Weighted cluster bounds for the extended Hubbard model on a two-dimensional net with four-rings and four sites per cell at n = 5/8

Spin-½ electrons move on an infinite two-dimensional lattice with sites A, B, C and D in each cell. Each cell's bonds, with the far end's cell offset in brackets, are of five types:
  α: A–B, B–D(0,1)
  β: A–D
  γ: B–C, B–C(1,1)
  δ: C–D, A–C(1,0)
  ζ: C–C(0,1)
Coordination numbers are 3 for A and D, 4 for B, and 6 for C.

  H = Σ_bonds [−t T_ij + V n_i n_j] + Σ_sites U d_i,

with T_ij = Σ_σ (c†_iσ c_jσ + h.c.), n_i = n_i↑ + n_i↓ and d_i = n_i↑ n_i↓. Here t = 1, V = 3 and U = 4. There are n = 5/8 electrons per site, or 5/2 per cell, and e is the ground-state energy per site. How well do clusters of 2 to 8 sites bound e from below?

Bounds are rounded outwards (lower ones down, upper ones up), and levels are rounded down unless marked “about”. Unless stated otherwise, gaps and percentages come from the printed numbers.

Single bonds. Sharing each site's terms equally among its bonds writes H − μ Σ n_i, with μ = 3, as a sum of two-site operators h.
  α, 2 per cell (1 = A, 2 = B): h = −T_12 + 3 n_1 n_2 + (4/3) d_1 + d_2 − n_1 − 0.75 n_2. With N = 0 to 4 electrons the lowest levels are 0, −0.875 − 0.125√65 ≥ −1.8828, −1.8706, 109/24 − (1/24)√577 ≥ 3.5407 and 65/6.
  β, 1 per cell (1 = A, 2 = D): h = −T_12 + 3 n_1 n_2 + (4/3)(d_1 + d_2) − (n_1 + n_2). The levels are 0, −2, −2, 10/3 and 32/3.
  γ, 2 per cell (1 = B, 2 = C): h = −T_12 + 3 n_1 n_2 + d_1 + (2/3) d_2 − 0.75 n_1 − 0.5 n_2. The levels are 0, −0.625 − 0.125√65 ≥ −1.6328, −1.6122, 119/24 − (1/24)√577 ≥ 3.9574 and 67/6.
  δ, 2 per cell (1 = C, 2 = D): h = −T_12 + 3 n_1 n_2 + (2/3) d_1 + (4/3) d_2 − 0.5 n_1 − n_2. The levels are 0, −0.75 − 0.25√17 ≥ −1.7808, −1.7522, 4.75 − (1/12)√145 ≥ 3.7465 and 11.
  ζ, 1 per cell (1 = C, 2 = C): h = −T_12 + 3 n_1 n_2 + (2/3)(d_1 + d_2) − 0.5(n_1 + n_2). The levels are 0, −1.5, 5/6 − (1/6)√193 ≥ −1.4821, 25/6 and 34/3.
A cell has ⟨Σ n_i⟩ = 2.5, so e ≥ [2 × (−1.8828) − 2 + 2 × (−1.6328) + 2 × (−1.7808) − 1.5 + 3 × 2.5]/4 = −1.6482.

Upper bounds come from trial states. Uncorrelated sites, filled at random so as to minimize just the on-site terms, have energy 2.34375. A Hartree–Fock state in a doubled cell (local spins up to 0.40, a net spin of 0.19 per site, densities that differ by up to 1.20 on equivalent sites) gives e ≤ 0.1788. Separate strips holding 7/8 of the bonds, in matrix-product states of bond dimension 50, give e ≤ 0.3839. A gap is the distance from a lower bound to 0.1788, relative to the energy 2.34375 − 0.1788 ≈ 2.1650 gained over the uncorrelated sites.

Anderson's clusters. Averaging a ground state over the lattice's symmetries keeps its energy and gives equivalent terms equal means. The equivalent sites are A ~ D. So if a cluster operator h has the same total coefficient, for each type of term, as one cell of H − μ Σ n_i, then 4e − 2.5μ = ⟨h⟩, which is at least the lowest level λ of h over all sectors of particle number and Sᶻ. Each bound has its own best μ, and a cluster's means refer to a mixture of the lowest states of h with the right density. Several clusters (I, II, …) may share h, and then their λ add. In equal sharing, each of them counts once for every symmetric copy that it has per cell. The table gives the lower bound on e when each total is shared equally, and when the shares are optimized. Sites are named by position, so B10 is site B of cell (1,0).
row | sites | shape | bonds | largest sector | equal weights | optimized | gap | seconds
(a) | A00 B00 D00; B00 C00 D00; A00 C10 C11 | path; path; path | 1α 1β; 1γ 1δ; 1δ 1ζ | 9 | −1.2498 | −1.1048 | 59% | 0.1
(b) | A00 B00 C00 D00; A00 B00 C10 C11 | 4-ring; 4-ring | 1α 1β 1γ 1δ; 1α 1γ 1δ 1ζ | 36 | −0.6454 | −0.5538 | 34% | 0.1
(c) | A00 B00 D00 C10 C11 | 4-ring, one dangling site | 1α 1β 1γ 1δ 1ζ | 100 | −0.8059 | −0.4791 | 30% | <0.1
(d) | B00 C00 A01 B01 C01 D01 | two 4-rings | 2α 1β 2γ 1δ 1ζ | 400 | −0.4228 | −0.2485 | 20% | 0.3
(e) | A00 B00 C00 D00 C10 C11 | two 4-rings | 1α 1β 2γ 2δ 1ζ | 400 | −0.5042 | −0.2675 | 21% | 0.3
(f) | B00 C00 A01 B01 C01 D01 C11 | three 4-rings | 2α 1β 3γ 2δ 1ζ | 1225 | −0.2320 | −0.1230 | 14% | 1
(g) | A00 B00 C00 D00 D01 C10 C11 | two 4-rings, one dangling site | 2α 1β 2γ 2δ 1ζ | 1225 | −0.3836 | −0.1739 | 16% | 1
(h) | B00 C00 A01 B01 C01 D01 C11 C12 | four 4-rings | 2α 1β 4γ 2δ 2ζ | 4900 | −0.2237 | −0.0894 | 12% | 6
With equal weights (c) loses to some smaller cluster. Optimized, (f) with 7 sites beats every equal-weight row.

Number the sites as listed, from 1. Row (c) has bonds α 12, β 13, γ 25, δ 14, ζ 45. Its optimized weights, at μ = 4.41, round to
  h = −2 T_12 − T_13 − 2 T_25 − 2 T_14 − T_45 + 7.42 d_1 + 0.58 d_3 + 4 d_2 + 2.51 d_4 + 1.49 d_5 + 6 n_1 n_2 + 3 n_1 n_3 + 6 n_2 n_5 + 6 n_1 n_4 + 3 n_4 n_5 − 7.12 n_1 − 1.7 n_3 − 4.41 n_2 − 2.81 n_4 − 1.6 n_5.
With 0, 1, 2, … electrons the lowest levels are about 0.00, −9.00, −12.938, −12.942, −12.944, −12.944, −12.59, 3.65, 21.30, 45.52, 76.72. The proved minimum gives e ≥ [−12.9444 + 4.41 × 2.5]/4 ≥ −0.4799. A separate certificate, not shown, has less rounded coefficients, and its own minimum over all particle numbers gives −0.4791.

Row (d) has bonds α 16 34, β 36, γ 12 45, δ 56, ζ 25. In its certificate, at μ = 4.09, h is the sum over rows of the coefficient times the average of the operators.
operators | equal share | mean at equal shares (uncertified) | optimized coefficient, rounded
T_ij on α bonds, total −2:
  T_16 | 1/2 | 0.58 | −1.53
  T_34 | 1/2 | 1.16 | −0.47
T_ij on γ bonds, total −2:
  T_12 | 1/2 | 1.15 | −0.36
  T_45 | 1/2 | 0.41 | −1.64
d_i on A and D, total 8:
  d_3 | 1/2 | 0.17 | 2.07
  d_6 | 1/2 | 0.06 | 5.93
d_i on B, total 4:
  d_1 | 1/2 | 0.07 | 2.31
  d_4 | 1/2 | 0.05 | 1.69
d_i on C, total 4:
  d_2 | 1/2 | 0.15 | 0.74
  d_5 | 1/2 | 0.05 | 3.26
n_i n_j on α bonds, total 6:
  n_1 n_6 | 1/2 | 0.14 | 3.85
  n_3 n_4 | 1/2 | 0.16 | 2.15
n_i n_j on γ bonds, total 6:
  n_1 n_2 | 1/2 | 0.13 | 2.39
  n_4 n_5 | 1/2 | 0.08 | 3.61
n_i on A and D, total −8.18:
  n_3 | 1/2 | 0.89 | −2.87
  n_6 | 1/2 | 0.53 | −5.31
n_i on B, total −4.09:
  n_1 | 1/2 | 0.54 | −2.35
  n_4 | 1/2 | 0.45 | −1.74
n_i on C, total −4.09:
  n_2 | 1/2 | 0.76 | −1.38
  n_5 | 1/2 | 0.41 | −2.71
The terms that leave no choice add −T_36 − 2 T_56 − T_25 + 3 n_3 n_6 + 6 n_5 n_6 + 3 n_2 n_5.
The levels are about 0.00, −7.15, −10.50, −11.221, −11.218, −11.14, −10.64, −3.79, 3.47, 13.76, 27.79, 51.00, 79.28. The proved minimum gives e ≥ [−11.2208 + 4.09 × 2.5]/4 ≥ −0.2490. A separate certificate with less rounded coefficients gives −0.2485. Equal weights let ⟨T_12⟩ exceed ⟨T_45⟩ by 0.74, and the optimum brings both to about 0.64.

Reweighting (d) gains 0.1743, or 29% of its gap at equal weights. By the unrounded bounds of separate runs, reweighting only T_ij gives 67% of that gain, only n_i gives 29%, only d_i gives 8% and only n_i n_j gives 3%. Reweighting all but T_ij gives 64%, all but n_i gives 83%, all but d_i gives 75% and all but n_i n_j gives 98%.

The gap 0.4273 of (d) splits among the terms of H by the difference of their uncertified means:
term | coefficient per site | mean in the bound | in the best trial state | part of the gap
T_ij on α bonds | −0.5 | 0.838 | 0.357 | 0.241
T_ij on β bonds | −0.25 | 0.624 | 0.408 | 0.054
T_ij on γ bonds | −0.5 | 0.644 | 0.239 | 0.203
T_ij on δ bonds | −0.5 | 0.770 | 0.314 | 0.228
T_ij on ζ bonds | −0.25 | 0.454 | 0.177 | 0.069
d_i on A and D | 2 | 0.143 | 0.084 | −0.118
d_i on B | 1 | 0.053 | 0.115 | 0.062
d_i on C | 1 | 0.082 | 0.137 | 0.055
n_i n_j on α bonds | 1.5 | 0.163 | 0.073 | −0.135
n_i n_j on β bonds | 0.75 | 0.198 | 0.089 | −0.082
n_i n_j on γ bonds | 1.5 | 0.100 | 0.045 | −0.083
n_i n_j on δ bonds | 1.5 | 0.088 | 0.062 | −0.039
n_i n_j on ζ bonds | 0.75 | 0.070 | 0.033 | −0.028

Result: −0.0894 ≤ e ≤ 0.1788, a gap of 12%. The lower bound comes from row (h), by a separate certificate that is not shown.